Foreseeing from small pieces where a 2-RDM bound needs help: one C–C σ and one π bond and one Si–C σ bond of silylacetylene with its C2–Si bond stretched to 3.90 Å

Silylacetylene (C₂H₄Si, SMILES C#C[SiH3], with its heavy atoms numbered from the left), with its C2–Si bond stretched from 1.85 to 3.90 Å. Bond lengths in Å: C1–C2 1.20. We keep 6 electrons in 6 localized RHF/def2-SVP orbitals, and freeze the other 24. Filled in the mean field: 1 = σ(C1–C2), 2 = σ(C2–Si), 3 = π(C1–C2). Empty: 4 = σ*(C2–Si), 5 = π*(C1–C2), 6 = σ*(C1–C2).

H = Σ h_pq E_pq + ½ Σ (pq|rs)(E_pq E_rs − δ_qr E_ps), where E_pq = a_p†a_q + b_p†b_q, and a and b annihilate up and down electrons. Our bounds are for this finite model, defined by these rounded integrals, with h_pq = h_qp, (pq|rs) = (qp|rs) = (rs|pq) and all others zero. Repulsion integrals under 10 were replaced by their mean field. All energies are in millihartree.
h11 = −3362, h22 = −2169, h33 = −2423, h44 = −1214, h55 = −2168, h66 = −1755, h12 = −76, h14 = 132, h16 = 124, h24 = −519, h26 = 81, h35 = 176, h46 = 48
(11|11) = 761, (11|22) = 357, (11|33) = 538, (11|44) = 189, (11|55) = 533, (11|66) = 707, (22|22) = 467, (22|33) = 330, (22|44) = 270, (22|55) = 377, (22|66) = 388, (33|33) = 473, (33|44) = 177, (33|55) = 479, (33|66) = 527, (44|44) = 334, (44|55) = 193, (44|66) = 200, (55|55) = 517, (55|66) = 551, (66|66) = 713
(12|12) = 11, (13|13) = 82, (15|15) = 29, (16|16) = 130, (23|23) = 21, (24|24) = 87, (25|25) = 41, (26|26) = 22, (35|35) = 132, (36|36) = 32, (56|56) = 48
(11|12) = −26, (11|14) = −58, (11|24) = 108, (11|26) = −45, (11|46) = −13, (22|12) = 21, (22|16) = −62, (22|24) = 116, (22|26) = 32, (22|35) = −102, (22|46) = 20, (33|14) = −31, (33|24) = 94, (33|26) = −29, (33|46) = −10, (44|14) = 12, (44|16) = −23, (44|24) = −27, (44|26) = 16, (44|35) = −39, (44|46) = 11, (55|14) = −27, (55|24) = 114, (55|26) = −22, (55|35) = −11, (66|12) = −18, (66|14) = −50, (66|24) = 121, (66|26) = −35
(12|16) = −22, (12|24) = 11, (12|35) = −25, (13|23) = 14, (13|25) = −31, (13|45) = −13, (13|56) = 57, (14|35) = −12, (15|23) = −15, (15|25) = 13, (15|36) = 30, (16|24) = −26, (16|26) = −18, (16|35) = 99, (16|46) = −18, (23|25) = −27, (23|36) = −12, (23|45) = −12, (23|56) = 10, (24|35) = −39, (25|34) = −11, (25|45) = 19, (25|56) = −23, (26|35) = −18, (26|46) = 11, (35|46) = −15, (45|56) = −10

We want to raise a lower bound on the energy E of the lowest singlet. In a large molecule, trying every condition would be too slow. Can small pieces of it, as in the method of increments, tell us which to add? The variational 2-RDM (two-electron reduced density matrix) lower bound, or bootstrap, is a semidefinite program. Its unknowns are the one- and two-body moments (expectation values), and it minimizes ⟨H⟩ under conditions that the true state meets. The moments that it finds, the minimizer, need not be those of any state. They can be taken real, and averaged over spin rotations and the changes of orbitals' signs that leave H unchanged. We start with the sum rules ⟨N⟩ = 6, ⟨E_pq N⟩ = 6⟨E_pq⟩ and ⟨S²⟩ = 0, and with ⟨O†O⟩ ≥ 0 for every O that removes two electrons (the P condition), adds two (Q) or moves one (G). At each step we try several further conditions, and keep the cheapest that gains at least three quarters as much as the best.

For orbital 1, say, α1 = a1†a1, β1 = b1†b1, α1′ = 1 − α1, n1 = E11, m1 = 2 − n1, S1 is its spin, and z1, s1 and d1 project on zero, single and double occupation. A configuration lists the number of electrons in each orbital. The upper bound comes from a truncated configuration-interaction (CI) trial state, here multireference CISD (up to two electrons moved from 222000, 202200 or 212100), at −9602.997. Its main configurations, with their weights rounded down, are 222000 86.2%, 202200 4.9%, 212100 4.4%, 220020 1.8%, 211110 1.2%, 121011 0.41%. We build several such states with the help of full CI, which is affordable here, and pick one with a small error. Full CI also guides the search, by showing how much is left to gain. Numbers are computed in floating point unless they are called proved. Proved bounds are rounded outwards. Unproved energies and gains can be off by 1 in their last digit, as we round them so that they add up. Working uses the printed numbers, an expectation value given without working uses the unrounded moments, and a 0 may be a small number rounded.

We group each empty orbital with the filled one with which it has the largest exchange integral (pq|pq), which gives {1,6}, {2,4} and {3,5}. A piece is a few of these groups, with the other orbitals frozen at their mean-field occupations. P, Q and G are exact for two electrons or two holes, so the error starts with pairs of groups. We compare them with the lowest singlet of each such piece that has two to four empty orbitals.
piece | filled orbitals | largest integral that excites both | gap
{1,2,4,6} | σ(C1–C2) and σ(C2–Si) | (16|24) = −26 | 0.294
{1,3,5,6} | σ(C1–C2) and π(C1–C2) | (16|35) = 99 | 0.596
{2,3,4,5} | σ(C2–Si) and π(C1–C2) | (24|35) = −39 | 4.255
If these errors simply added, the whole bound's would be 5.145.

Step 1. P, Q and G give −9612.690, which leaves a gap of 9.693. We show a few of the moments, rounded, in units of 10⁻⁴. We mostly pick ones that differ a lot from the trial state's, or that a test below depends on.
moment | meaning | trial state | minimizer
d4 | σ*(C2–Si) doubly occupied | 528 | 588
d6 | σ*(C1–C2) doubly occupied | 15 | 36
m2n4 | holes in σ(C2–Si) times electrons in σ*(C2–Si) | 2672 | 2978
m3n4 | holes in π(C1–C2) times electrons in σ*(C2–Si) | 227 | 660
S3·S4 | spin correlation of π(C1–C2) and σ*(C2–Si) | 13 | −74
S5·S6 | spin correlation of π*(C1–C2) and σ*(C1–C2) | −23 | −33
E61² | a pair from σ(C1–C2) to σ*(C1–C2) | −700 | −997
Against the trial state, the minimizer changes the terms of H that move no electrons by +13.13. Among the others, it saves most on moving a pair from σ(C1–C2) to σ*(C1–C2) (−3.86), then two electrons from σ(C1–C2) and π(C1–C2) to π*(C1–C2) and σ*(C1–C2) (−3.61), then a pair from σ(C2–Si) to π*(C1–C2) (−3.16).
With K = n4 + n5 + n6 electrons excited, ⟨K(K − 1)⟩/⟨K⟩ would be 1 for double excitations alone. It is 0.89 in the trial state and 1.24 in the minimizer, whose excitations come in larger bunches.

To find the numbered tests, we scan thousands of simple inequalities at the minimizer, and pick a few that it breaks, favouring short ones with a large estimated gain.

(1) X = n4 − m2, the electrons in σ(C2–Si) and σ*(C2–Si) less 2, takes integer values, so X² ≥ X.
⟨X⟩ = ⟨n4 − m2⟩ = 1899 − 1756 = 143
⟨X²⟩ = ⟨m2 + n4 + 2 z2 + 2 d4 − 2 m2n4⟩ = 1756 + 1899 + 2(601) + 2(588) − 2(2978) = 77
⟨½X(X − 1)⟩ = ½(77) − ½(143) = −33, which is impossible. The trial state gives 22.5.

(2) The spin of σ*(C1–C2) can't pair fully with σ(C1–C2) and π*(C1–C2) at once. They have spin j ≤ 1, and its product with a spin ½ is at least −(j + 1)/2. So S6·(S1 + S5) ≥ −s6.
⟨s6 + S1·S6 + S5·S6⟩ = 39 + (−27) + (−33) = −21, which is impossible. The trial state gives 3.4.

Erdahl's T1 condition is ⟨O†O + OO†⟩ ≥ 0 for any sum O of products of three annihilators. The three-body terms cancel. T2 is like T1, but for products of a creator followed by two annihilators. Braces limit O to some orbitals. Doublet or quartet limits O to that spin. We can ask that a few orbitals have a positive reduced density matrix, with only the electron numbers and spins that the other orbitals can complete. Its higher moments are new unknowns, shared with any other condition on those orbitals.
A condition's cost is its number of Lagrange multipliers: one for an equation or inequality, and r(r + 1)/2 for each spin block with r rows, which makes 2034 for P, Q and G. Its gain is the rise in the bound when we add it and solve again. Its gain in its piece is defined in the same way, for the piece made of its own orbitals, with the conditions kept so far that lie there.
condition | cost | gain in its piece | gain
T1 on {1,2,4,6} | 220 | 0.288 | 1.567
T1 on {1,3,5,6} | 220 | 0.508 | 0.582
quartet T2 on {2,3,4,5} | 300 | 3.953 | 2.875
density matrix of {1,2,4,6} | 860 | 0.294 | 2.976
density matrix of {1,3,5,6} | 860 | 0.596 | 1.540
density matrix of {2,3,4,5} | 860 | 4.255 | 3.587
We keep quartet T2 on {2,3,4,5}, and the gap falls to 6.818.

Step 2.
moment | meaning | trial state | minimizer
d6 | σ*(C1–C2) doubly occupied | 15 | 39
m3 | holes in π(C1–C2) | 615 | 764
m2n4 | holes in σ(C2–Si) times electrons in σ*(C2–Si) | 2672 | 2865
m3n4 | holes in π(C1–C2) times electrons in σ*(C2–Si) | 227 | 485
E61² | a pair from σ(C1–C2) to σ*(C1–C2) | −700 | −1036
⟨K(K − 1)⟩/⟨K⟩ is 1.12, against 0.89 in the trial state.

The negative eigenvalues of the whole T1 matrix, over spin orbitals, add up to −1030 in those units, with most weight on products of the orbitals 156 (10%), 126 (10%), 234 (8%) and 136 (8%). Those of T2 add up to −4617, led by 4†16 (4%), 2†24 (4%), 3†16 (3%) and 5†24 (3%).

(3) This tests the amplitude for moving an electron from σ(C1–C2) to σ(C2–Si) with the T1 operators u = a2a4b4, v = b1a4a6 and w = a1a4b4, writing (u,v) for ⟨u†v + vu†⟩.
(u,u) = ⟨α2α4β4 + α2′α4′β4′⟩ = ⟨½ m2 + d4 − ½ m2n4⟩ = ½(1745) + 565 − ½(2865) = 5
(v,v) = ⟨β1α4α6 + β1′α4′α6′⟩ = ⟨½ m1 − ¼ m1n4 − ¼ m1n6 + ¼ n4n6 − ⅓ S1·S4 − ⅓ S1·S6 + ⅓ S4·S6⟩ = ½(136) − ¼(129) − ¼(178) + ¼(128) − ⅓(−8) − ⅓(−24) + ⅓(1) ≈ 34
(w,w) = ⟨α1α4β4 + α1′α4′β4′⟩ = ⟨½ m1 + d4 − ½ m1n4⟩ = ½(136) + 565 − ½(129) = 568.5
(u,v) = ⟨−a6†b1†b4a2⟩ = ⟨−⅙ E12E64 − ⅓ E62E14⟩ = −⅙(14) − ⅓(38) = −15
(u,w) = ⟨−a2†a1 + a2†a1α4 + a2†a1β4⟩ = ⟨−½ E21 + ½ E21n4⟩ = −½(181) + ½(364) = 91.5
(v,w) = ⟨−a6†b1†b4a1⟩ = ⟨⅙ E64m1 − ⅓ E61E14⟩ = ⅙(−11) − ⅓(−24) ≈ 6.2
For O = 6u + 2v − w, (O,O) = 36(5) + 4(34) + 568.5 + 24(−15) − 12(91.5) − 4(6.2) ≈ −598, which is impossible. The trial state gives 496.

(4) The spin of π(C1–C2) can couple to σ*(C1–C2) only while that holds one electron, and S3·S6 is −¾ in a singlet and ¼ in a triplet. So S3·S6 ≤ ¼ s6.
⟨¼ s6 − S3·S6⟩ = ¼(36) − 19 = −10, which is impossible. The trial state gives 1.4.

T2′ extends T2 by letting each of its two squares add its own single annihilators, on any of the same orbitals, to O.
condition | cost | gain in its piece | gain
T1 on {1,2,4,6} | 220 | 0.288 | 1.093
quartet T2 on {1,3,5,6} | 300 | 0.508 | 0.311
density matrix of {2,3,4,5} | 860 | 0.302 | 0.712
T2′ on {1,2,4,6} | 2928 | 0.294 | 1.645
T2′ on {1,3,5,6} | 2928 | 0.596 | 0.879
T2′ on {2,3,4,5} | 2928 | 0.222 | 0.303
We keep T2′ on {1,2,4,6}, and the gap falls to 5.173.

Step 3.
moment | meaning | trial state | minimizer
d6 | σ*(C1–C2) doubly occupied | 15 | 30
n4 | electrons in σ*(C2–Si) | 1648 | 1800
S3·S6 | spin correlation of π(C1–C2) and σ*(C1–C2) | 12 | 18
S4·S5 | spin correlation of σ*(C2–Si) and π*(C1–C2) | −88 | −135
E61² | a pair from σ(C1–C2) to σ*(C1–C2) | −700 | −954

(5) W = 3 S5·S6 − 5 S3·S6 vanishes unless σ*(C1–C2) has an unpaired electron. If only orbital 5 has one too, W ≥ −9/4, and if only 3 has, W ≥ −5/4. If both have, W is −½ in the quartet and −3 or 4 in the doublets. So W ≥ −3 s6.
⟨3 s6 + 3 S5·S6 − 5 S3·S6⟩ = 3(43) + 3(−28) − 5(18) = −45, which is impossible. The trial state gives 28.8.

condition | cost | gain in its piece | gain
T1 on {1,2,4,6} | 220 | 0.000 | 0.076
T1 on {1,3,5,6} | 220 | 0.508 | 0.175
T1 on {2,3,4,5} | 220 | 0.000 | 0.063
density matrix of {1,2,4,6} | 860 | 0.000 | 0.742
T2′ on {1,3,5,6} | 2928 | 0.596 | 0.657
T2′ on {2,3,4,5} | 2928 | 0.222 | 0.169
The last addition has cut the gain of T1 on {1,2,4,6} from 1.093 to 0.076. We keep the density matrix of {1,2,4,6}, and the gap falls to 4.431.

Step 4.
moment | meaning | trial state | minimizer
n4 | electrons in σ*(C2–Si) | 1648 | 1788
m1n6 | holes in σ(C1–C2) times electrons in σ*(C1–C2) | 102 | 149
n5n6 | electrons in π*(C1–C2) times electrons in σ*(C1–C2) | 48 | 94
S4·S5 | spin correlation of σ*(C2–Si) and π*(C1–C2) | −88 | −130
E61² | a pair from σ(C1–C2) to σ*(C1–C2) | −700 | −917
Against the trial state, the minimizer changes the terms of H that move no electrons by +8.90. Among the others, it saves most on moving a pair from σ(C1–C2) to σ*(C1–C2) (−2.82), then two electrons from σ(C1–C2) and π(C1–C2) to π*(C1–C2) and σ*(C1–C2) (−1.96), then two electrons from σ(C2–Si) and π(C1–C2) to σ*(C2–Si) and π*(C1–C2) (−1.58).

The negative eigenvalues of T1 add up to −488, led by 156 (11%), 235 (9%), 234 (8%) and 146 (7%). Those of T2 add up to −2211, led by 3†16 (4%), 5†24 (4%), 3†15 (4%) and 5†16 (4%).

(6) This tests the amplitude for moving a pair from π*(C1–C2) to σ*(C1–C2) with the T2 operators u = E51a6, v = E61a5 and w = E65a1.
(u,u) = ⟨n6 + ½ m1n5 − ½ m1n6 − ½ n5n6 − 2 S1·S5⟩ = −3, which is already impossible
(v,v) = ⟨n5 − ½ m1n5 + ½ m1n6 − ½ n5n6 − 2 S1·S6⟩ = 724
(w,w) = ⟨n5 − ½ m1n5 + ½ m1n6 − ½ n5n6 − 2 S5·S6⟩ = 722
(u,v) = ⟨−½ E65²⟩ = −41
(u,w) = ⟨−½ E65²⟩ = −41
(v,w) = ⟨−½ n5 + ¼ m1n5 − ¼ m1n6 + ¼ n5n6 − S1·S5 + S1·S6 + S5·S6⟩ = −405
For O = 8u + v + w, (O,O) = 64(−3) + 724 + 722 + 16(−41) + 16(−41) + 2(−405) = −868, which is impossible. The trial state gives 756.

condition | cost | gain in its piece | gain
T1 on {1,2,4,6} | 220 | 0.000 | 0.000
T1 on {2,3,4,5} | 220 | 0.000 | 0.081
quartet T2 on {1,2,4,6} | 300 | 0.000 | 0.000
quartet T2 on {1,3,5,6} | 300 | 0.508 | 0.055
density matrix of {2,3,4,5} | 860 | 0.302 | 0.494
T2′ on {1,3,5,6} | 2928 | 0.596 | 0.515
We keep the density matrix of {2,3,4,5}, and the gap falls to 3.937.

Step 5.
moment | meaning | trial state | minimizer
m2n5 | holes in σ(C2–Si) times electrons in π*(C1–C2) | 248 | 329
m3n5 | holes in π(C1–C2) times electrons in π*(C1–C2) | 1035 | 1133
S2·S3 | spin correlation of σ(C2–Si) and π(C1–C2) | −89 | −131
S4·S5 | spin correlation of σ*(C2–Si) and π*(C1–C2) | −88 | −134
E61² | a pair from σ(C1–C2) to σ*(C1–C2) | −700 | −925

(7) This tests the amplitude for moving two electrons from π(C1–C2) and π*(C1–C2) to σ(C1–C2) and σ*(C1–C2) with the T1 operators u = a1a2a6 and v = a2a3a5.
(u,u) = ⟨α1α2α6 + α1′α2′α6′⟩ = ⟨½ n6 + ¼ m1m2 − ¼ m1n6 − ¼ m2n6 + ⅓ S1·S2 + ⅓ S1·S6 + ⅓ S2·S6⟩ = ½(100) + ¼(54) − ¼(149) − ¼(45) + ⅓(−10) + ⅓(−26) + ⅓(−2) ≈ 2.3
(v,v) = ⟨α2α3α5 + α2′α3′α5′⟩ = ⟨½ n5 + ¼ m2m3 − ¼ m2n5 − ¼ m3n5 + ⅓ S2·S3 + ⅓ S2·S5 + ⅓ S3·S5⟩ = ½(697) + ¼(304) − ¼(329) − ¼(1133) + ⅓(−131) + ⅓(16) + ⅓(−55) ≈ 2.3
(u,v) = ⟨−a1†a6†a5a3⟩ = ⟨−⅙ E13E65 + ⅙ E63E15⟩ = −⅙(−48) + ⅙(4) ≈ 8.7
For O = u − v, (O,O) = 2.3 + 2.3 − 2(8.7) = −12.8, which is impossible. The trial state gives 1.8.

condition | cost | gain in its piece | gain
T1 on {1,2,4,6} | 220 | 0.000 | 0.000
T1 on {2,3,4,5} | 220 | 0.000 | 0.000
quartet T2 on {1,3,5,6} | 300 | 0.508 | 0.080
T2′ on {1,3,5,6} | 2928 | 0.596 | 0.641
The last addition has raised the gain of T2′ on {1,3,5,6} from 0.515 to 0.641. We keep T2′ on {1,3,5,6}, and the gap falls to 3.296.

In one more step we solve with 2 conditions, but find none that narrows the gap, so we stop.

At three of the five steps, a condition with the largest gain in its piece also gained most in the whole. These five additions cost 7876. Leaving out each addition in turn would lose 0.000, 0.000, 0.772, 0.620 and 0.641. So T2′ on {1,2,4,6}, for one, could now be dropped. For comparison, P, Q and G would leave 2.572 with all of T1 at a cost of 2695, or 1.179 with all of T2′ at a cost of 30201.

For the conditions that we kept, the Lagrange multipliers write H as a constant plus terms with nonnegative expectation values (a sum-of-squares certificate, too long to print). Rounding them and the trial state, checking in exact arithmetic and rounding the result outwards proves −9606.294 ≤ E ≤ −9602.997.
Evaluating the certificate in the trial state shows where the remaining gap is, rounded so as to add up: 0.120 in P, 0.187 in Q, 1.985 in G, 0.288 in the density matrix of {1,2,4,6}, 0.191 in the density matrix of {2,3,4,5} and 0.525 in T2′ on {1,3,5,6}. The other conditions have under 0.001 each. Full CI gives −9603.867, so 0.870 of the gap is the trial state's own error.